Using the spin of an open shell in a 2-RDM bound: 7 electrons in 5 orbitals of NO at 1.16 Å

NO, with its nuclei 1.16 Å apart along z. We keep 7 electrons in 5 atom-centred combinations of ROHF/cc-pVDZ orbitals of the doublet, and freeze the other 8. They are 1 = sp(N), 2 = px(N), 3 = px(O), 4 = py(N), 5 = py(O).

H = Σ h_pq E_pq + ½ Σ (pq|rs)(E_pq E_rs − δ_qr E_ps), where E_pq = a_p†a_q + b_p†b_q, and a and b annihilate up and down electrons. Our bounds are for this finite model, defined by these rounded integrals, with h_pq = h_qp, (pq|rs) = (qp|rs) = (rs|pq) and all others zero. All energies are in millihartree.
h11 = −3770, h22 = −3583, h33 = −3564, h44 = −3631, h55 = −3577, h23 = −182, h45 = −130
(11|11) = 771, (11|22) = 670, (11|33) = 334, (11|44) = 677, (11|55) = 337, (22|22) = 724, (22|33) = 390, (22|44) = 662, (22|55) = 385, (33|33) = 815, (33|44) = 390, (33|55) = 736, (44|44) = 751, (44|55) = 403, (55|55) = 822
(12|12) = 115, (13|13) = 2, (14|14) = 113, (15|15) = 2, (23|23) = 5, (24|24) = 38, (25|25) = 1, (34|34) = 1, (35|35) = 41, (45|45) = 7
(11|23) = −9, (11|45) = −19, (22|23) = 3, (22|45) = −8, (33|23) = 1, (33|45) = −10, (44|23) = 3, (44|45) = −8, (55|23) = 1, (55|45) = −11
(12|13) = −9, (14|15) = −10, (23|45) = 4, (24|35) = 4, (25|34) = 1, (34|35) = −1

How cheaply can we narrow the window on the energy E of the lowest doublet, and how much comes from its spin alone? The variational 2-RDM (two-electron reduced density matrix) lower bound, or bootstrap, is a semidefinite program. Its unknowns are the one- and two-body moments (expectation values), and it minimizes ⟨H⟩ under conditions that the true state meets. The moments that it finds, the minimizer, need not be those of any state. They can be taken real, and averaged over spin rotations and the changes of orbitals' signs that leave H unchanged. For an open shell, averaging over rotations makes the program smaller but the bound weaker. We start with the sum rules ⟨N⟩ = 7, ⟨E_pq N⟩ = 7⟨E_pq⟩ and ⟨S²⟩ = ¾, and with ⟨O†O⟩ ≥ 0 for every O that removes two electrons (the P condition), adds two (Q) or moves one (G). Our plan from the start is to take the state with Sz = S in place of the average over rotations. In the first step we compare that with some cheap conditions, and then we set a target for the gap. At each later step we try further conditions, going on to larger ones, up to a limit, if none gains much. We shortlist them by their results, and from that list keep the cheapest that meets the target, or else the cheapest that gains at least half as much as the best.

For orbital 1, say, α1 = a1†a1, β1 = b1†b1, α1′ = 1 − α1, n1 = E11, m1 = 2 − n1, q1 = n1 − 1, S1 is its spin, and z1 and s1 project on zero and single occupation. A configuration lists the number of electrons in each orbital. The upper bound comes from a trial state, here the lowest doublet eigenvector, at −15337.327. Its main configurations, with their weights rounded down, are 21211 47.4%, 21202 17.0%, 22102 16.4%, 22111 12.3%, 21220 5.8%, 22120 0.55%. Numbers are computed in floating point unless they are called proved. Proved bounds are rounded outwards. Unproved energies and gains can be off by 1 in their last digit, as we round them so that they add up. Working uses the printed numbers, an expectation value given without working uses the unrounded moments, and a 0 may be a small number rounded.

Step 1. P, Q and G give −15341.744, which leaves a gap of 4.417. We show a few of the moments, rounded, in units of 10⁻⁴. We mostly pick ones that differ a lot from the trial state's, or that a test below depends on.
moment | meaning | trial state | minimizer
q2 | excess electrons in px(N) | 2950 | 2537
z1 | sp(N) empty | 44 | 46
S1·S2 | spin correlation of sp(N) and px(N) | 0 | 5
S1·S5 | spin correlation of sp(N) and py(O) | 0 | −8
S2·S4 | spin correlation of px(N) and py(N) | 291 | 799
S2·S5 | spin correlation of px(N) and py(O) | −318 | −927
E23 | an electron from px(O) to px(N) | 4279 | 4494
Against the trial state, the minimizer changes the terms of H that move no electrons by −10.42. Among the others, it saves most on moving an electron from px(O) to px(N) (−7.95).

To find the numbered tests, we scan thousands of simple inequalities and equations at the minimizer, and pick a few that it breaks, favouring short ones with a large estimated gain.

(1) W = S1·S5 − 3 S1·S2 vanishes unless sp(N) has an unpaired electron. If only orbital 5 has one too, W ≥ −¾, and if only 2 has, W ≥ −¾. If both have, W is −½ in the quartet and ½ ± ½√13 in the doublets. So, rounding down, W ≥ −(11/8) s1.
⟨(11/8) s1 + S1·S5 − 3 S1·S2⟩ = (11/8)(1) + (−8) − 3(5) ≈ −21.6, which is impossible. The trial state gives 0.

(2) The spin of px(N) can couple to sp(N) only while that holds one electron, and S1·S2 is −¾ in a singlet and ¼ in a triplet. So S1·S2 ≤ ¼ s1.
⟨¼ s1 − S1·S2⟩ = ¼(1) − 5 = −4.75, which is impossible. The trial state gives 0.

(3) X = m3 − q2, or 3 less the electrons in px(N) and px(O), takes integer values, so X² ≥ X.
⟨X⟩ = ⟨m3 − q2⟩ = 3185 − 2537 = 648
⟨X²⟩ = ⟨1 + m3 − s2 + 2 z3 − 2 q2m3⟩ = 10000 + 3185 − 7237 + 2(32) − 2(2844) = 324
⟨½X(X − 1)⟩ = ½(324) − ½(648) = −162, which is impossible. The trial state gives 2.8.

Erdahl's T1 condition is ⟨O†O + OO†⟩ ≥ 0 for any sum O of products of three annihilators. The three-body terms cancel. T2 is like T1, but for products of a creator followed by two annihilators. Braces limit O to some orbitals. Three sets in braces give the orbitals for each of O's three factors. Doublet or quartet limits O to that spin. We can ask that a few orbitals have a positive reduced density matrix, with only the electron numbers and spins that the other orbitals can complete. Its higher moments are new unknowns, shared with any other condition on those orbitals.
A condition's cost is its number of Lagrange multipliers: one for an equation or inequality, and r(r + 1)/2 for each spin block with r rows, which makes 1000 for P, Q and G. Its least eigenvalue is that of its matrix at the current minimizer, in the moments' units, with a row for each distinct product of operators. Its gain is the rise in the bound when we add it and solve again. A density matrix has a row for each allowed state. Higher moments are chosen to make the least eigenvalue as large as possible, even where kept conditions share them.
Instead of averaging over rotations, we can take the member |ψ⟩ of the multiplet with Sz = S. Its up and down moments are then separate unknowns, the sum rules say that N↑ − 4, N↓ − 3 and S₊ = Σ a_p†b_p annihilate it, and each block has one change in Sz instead of one spin.
To search for good orbitals for a type of condition, we estimate the gains of many choices, solve with up to three of the most promising, and list the best. Other candidates may just take the orbitals of a numbered test. In all we solve with 12 conditions, and list 8.
condition | cost | least eigenvalue | gain
density matrix of {1,2} | 14 | −2.4 | 0.030
density matrix of {2,3} | 14 | −33 | 0.085
(2) for every choice of orbitals | 20 | – | 0.048
T2 on {2,3}†{4,5}{4,5} | 39 | −77 | 0.292
quartet T2 on {1,4,5} | 45 | −5.1 | 0.025
density matrix of {1,2,5} | 70 | −0.88 | 0.052
T1 on {2,3,4,5} | 220 | −104 | 0.421
P, Q and G for Sz = S | 2795 | – | 3.146
Taking Sz = S gains most in this table, but we put a low cap on the others' cost. Adding all of T1 instead would gain 0.787 at a cost of 875. As planned, we take Sz = S from now on, and the gap falls to 1.271. We set a target of 0.15.

Step 2.
moment | meaning | trial state | minimizer
q2q5 | excess electrons in px(N) times excess electrons in py(O) | 1609 | 1614
α2 − β2 | spin density of px(N) | 7011 | 6927
α4 − β4 | spin density of py(N) | 410 | 466
S2·S3 | spin correlation of px(N) and px(O) | 0 | −44
E23 | an electron from px(O) to px(N) | 4279 | 4306

The negative eigenvalues of the whole T1 matrix, over spin orbitals, add up to −41 in those units, with most weight on products of the orbitals 355 (27%), 345 (12%), 344 (11%) and 223 (11%). Those of T2 add up to −678, led by 5†12 (7%), 1†35 (5%), 4†35 (4%) and 4†12 (4%).

(4) In a doublet, the spins of px(O) and py(N) are correlated equally along every axis, since S3·S4 − 3 S3z S4z has spin 2, which can't couple ½ to ½.
⟨S3·S4 − 3 S3z S4z⟩ = ⟨½ α3′α4 − ½ β3′α4 − ½ α3′β4 − a3†b4†b3a4 + ½ β3′β4⟩ = ½(38) − ½(731) − ½(8) − 12 + ½(704) = −10.5, which is impossible.

(5) This tests the amplitude for moving two electrons from px(N) and px(O) to py(N) with the T2 operators u = a2†b4b5 and v = a4†b3b5, writing (u,v) for ⟨u†v + vu†⟩.
(u,u) = ⟨α2′β4β5 + α2β4′β5′⟩ = ⟨α2 − α2β4 − α2β5 + β4β5⟩ = 9925 − 3462 − 6509 + 43 = −3, which is already impossible
(v,v) = ⟨β3α4′β5 + β3′α4β5′⟩ = ⟨β5 + β3′α4 − β3′β5 − α4β5⟩ = 6543 + 731 − 2311 − 3273 = 1690
(u,v) = ⟨−a4†b4†b3a2⟩ = 67
For O = 20u − v, (O,O) = 400(−3) + 1690 − 40(67) = −2190, which is impossible. The trial state gives 269.

T2′ extends T2 by letting each of its two squares add its own single annihilators, on any of the same orbitals, to O. Spin-resolved P, Q and G count only the part of O|ψ⟩ whose spin equals its Sz = M ≥ 0. With O′ = [S₊, O] and O″ = [S₊, O′], its squared norm is ⟨O†O⟩ − ⟨O′†O′⟩/(2M + 2) + ⟨O″†O″⟩/(2(2M + 2)(2M + 3)). The quadrupole sum rules say that all two-body operators of spin 2 have zero expectation in a doublet.
We solve with 15 conditions, and list 11.
condition | cost | least eigenvalue | gain
(5) alone | 1 | – | 0.049
(5) with any coefficients | 3 | −5.2 | 0.061
quadrupole sum rules | 55 | – | 0.086
density matrix of {2,4,5} | 100 | – | 0.661
T2 on {1,5} | 116 | −2.1 | 0.016
density matrices of {2,3,4}, {2,4,5} and {3,4,5} | 300 | – | 0.933
T2′ on {4,5}†{2}{4,5} | 362 | −13 | 0.160
spin-resolved Q | 380 | 0 | 0.000
spin-resolved P | 380 | 11 | 0.000
T1 on {2,3,4,5} | 620 | −18 | 0.090
spin-resolved G | 1600 | −3.1 | 0.056
We keep the density matrix of {2,4,5}, and the gap falls to 0.610.

Step 3.
moment | meaning | trial state | minimizer
z1 | sp(N) empty | 44 | 49
α2 − β2 | spin density of px(N) | 7011 | 6926
α5 − β5 | spin density of py(O) | −375 | −321
S2·S3 | spin correlation of px(N) and px(O) | 0 | −49
E23 | an electron from px(O) to px(N) | 4279 | 4311

The negative eigenvalues of T1 add up to −28, led by 344 (25%), 355 (22%), 345 (16%) and 245 (9%). Those of T2 add up to −535, led by 5†12 (11%), 1†35 (10%), 4†12 (6%) and 1†34 (5%).

(6) X = β1′ + β3′ − α1′ takes integer values, so X(X − 1) ≥ 0.
⟨½X(X − 1)⟩ = ⟨α1′ − α1′β1′ − α1′β3′ + β1′β3′⟩ = 49 − 49 − 41 + 38 = −3, which is impossible. The trial state gives 0.

The Brillouin conditions are ⟨[H, E_pq]⟩ = 0, which holds in any eigenstate.
We solve with 14 conditions, and list 11.
condition | cost | least eigenvalue | gain
Brillouin conditions | 10 | – | 0.000
density matrix of {1,3} | 21 | – | 0.011
quadrupole sum rules | 55 | – | 0.045
T2′ on {1}†{1}{3} | 58 | −3.1 | 0.011
density matrix of {1,4,5} | 100 | – | 0.111
T2 on {1,3} | 116 | −3.1 | 0.011
density matrices of {2,3,4}, {2,4,5} and {3,4,5} | 300 | – | 0.272
spin-resolved Q | 380 | 0 | 0.000
spin-resolved P | 380 | 16 | 0.000
T1 on {1,2,4,5} | 620 | −0.09 | 0.000
spin-resolved G | 1600 | −0.38 | 0.012
We keep the density matrices of {2,3,4}, {2,4,5} and {3,4,5}, and the gap falls to 0.338.

Step 4. The unit is now 10⁻⁵.
moment | meaning | trial state | minimizer
z1 | sp(N) empty | 436 | 473
α2 − β2 | spin density of px(N) | 70110 | 69803
α5 − β5 | spin density of py(O) | −3747 | −3522
S2·S3 | spin correlation of px(N) and px(O) | 0 | −171
E41² | a pair from sp(N) to py(N) | −7630 | −7908
Against the trial state, the minimizer changes the terms of H that move no electrons by −0.16. Among the others, it saves most on moving a pair from sp(N) to py(N) (−0.31), then an electron from px(O) to px(N) (−0.31), then two electrons from sp(N) to py(N) and py(O) (−0.09).

The negative eigenvalues of T1 add up to −242, led by 355 (43%), 345 (19%), 344 (14%) and 245 (9%). Those of T2 add up to −3856, led by 5†12 (12%), 1†35 (11%), 5†24 (5%) and 4†35 (4%).

(7) This tests a diagonal element of T2 on sp(N) and py(O), with u = a1†b1b5.
(u,u) = ⟨α1′β1β5 + α1β1′β5′⟩ = ⟨β1′ − α1′β1′ + α1′β5 − β1′β5⟩ = 474 − 473 + 445 − 452 = −6, which is impossible. The trial state gives 0.

(8) In a doublet, the spins of px(N) and py(O) are correlated equally along every axis, since S2·S5 − 3 S2z S5z has spin 2, which can't couple ½ to ½.
⟨S2·S5 − 3 S2z S5z⟩ = ⟨−½ α2α5 + ½ β2α5 + ½ α2β5 − a2†b5†b2a5 − ½ β2β5⟩ = −½(61638) + ½(23205) + ½(65415) − 2083 − ½(22844) = −14, which is impossible.

We solve with 17 conditions, and list 12. From a long list like this one we also drop some at random, but never the best of all.
condition | cost | least eigenvalue | gain
density matrix of {1,5} | 21 | – | 0.003
quadrupole sum rules | 55 | – | 0.036
density matrix of {1,2,3} | 100 | – | 0.088
T2 on {1,2} | 116 | −3.8 | 0.003
T2′ on {1}†{1}{2,5} | 162 | −6.1 | 0.003
T1 on {4,5}{4,5}{2,3,5} | 162 | −18 | 0.006
spin-resolved Q | 380 | 0 | 0.000
spin-resolved P | 380 | 110 | 0.000
T1 on {1,4,5}{1,4,5}{2,3,4,5} | 1178 | −182 | 0.149
T2 on {1,4,5} | 1422 | −11 | 0.024
T2 on {1,4,5}†{1,5}{2,3} | 1488 | −158 | 0.335
spin-resolved G | 1600 | −0.64 | 0.001
We keep T2 on {1,4,5}†{1,5}{2,3}, and the gap falls to 0.003.

That meets the target. All three spin-resolved conditions and the quadrupole sum rules, in place of our additions, would leave 1.169. Leaving out each addition in turn would lose 0.000, 0.296 and 0.335. So the density matrix of {2,4,5}, the costliest that the target can spare, could now be dropped, which would save 100 and leave a gap of 0.003. For comparison, P, Q and G for Sz = S would leave 1.007 with all of T1 at a cost of 2660, or 0.000 with all of T2′ at a cost of 36960.

For the conditions that we kept, the Lagrange multipliers write H as a constant plus terms with nonnegative expectation values (a sum-of-squares certificate, too long to print). Rounding them and the trial state, checking in exact arithmetic and rounding the result outwards proves −15337.331 ≤ E ≤ −15337.327.
Evaluating the certificate in the trial state shows where the remaining gap is, rounded so as to add up: 0.001 in Q, 0.001 in the density matrix of {2,4,5} and 0.001 in the density matrices of {2,3,4}, {2,4,5} and {3,4,5}. The other conditions have under 0.001 each.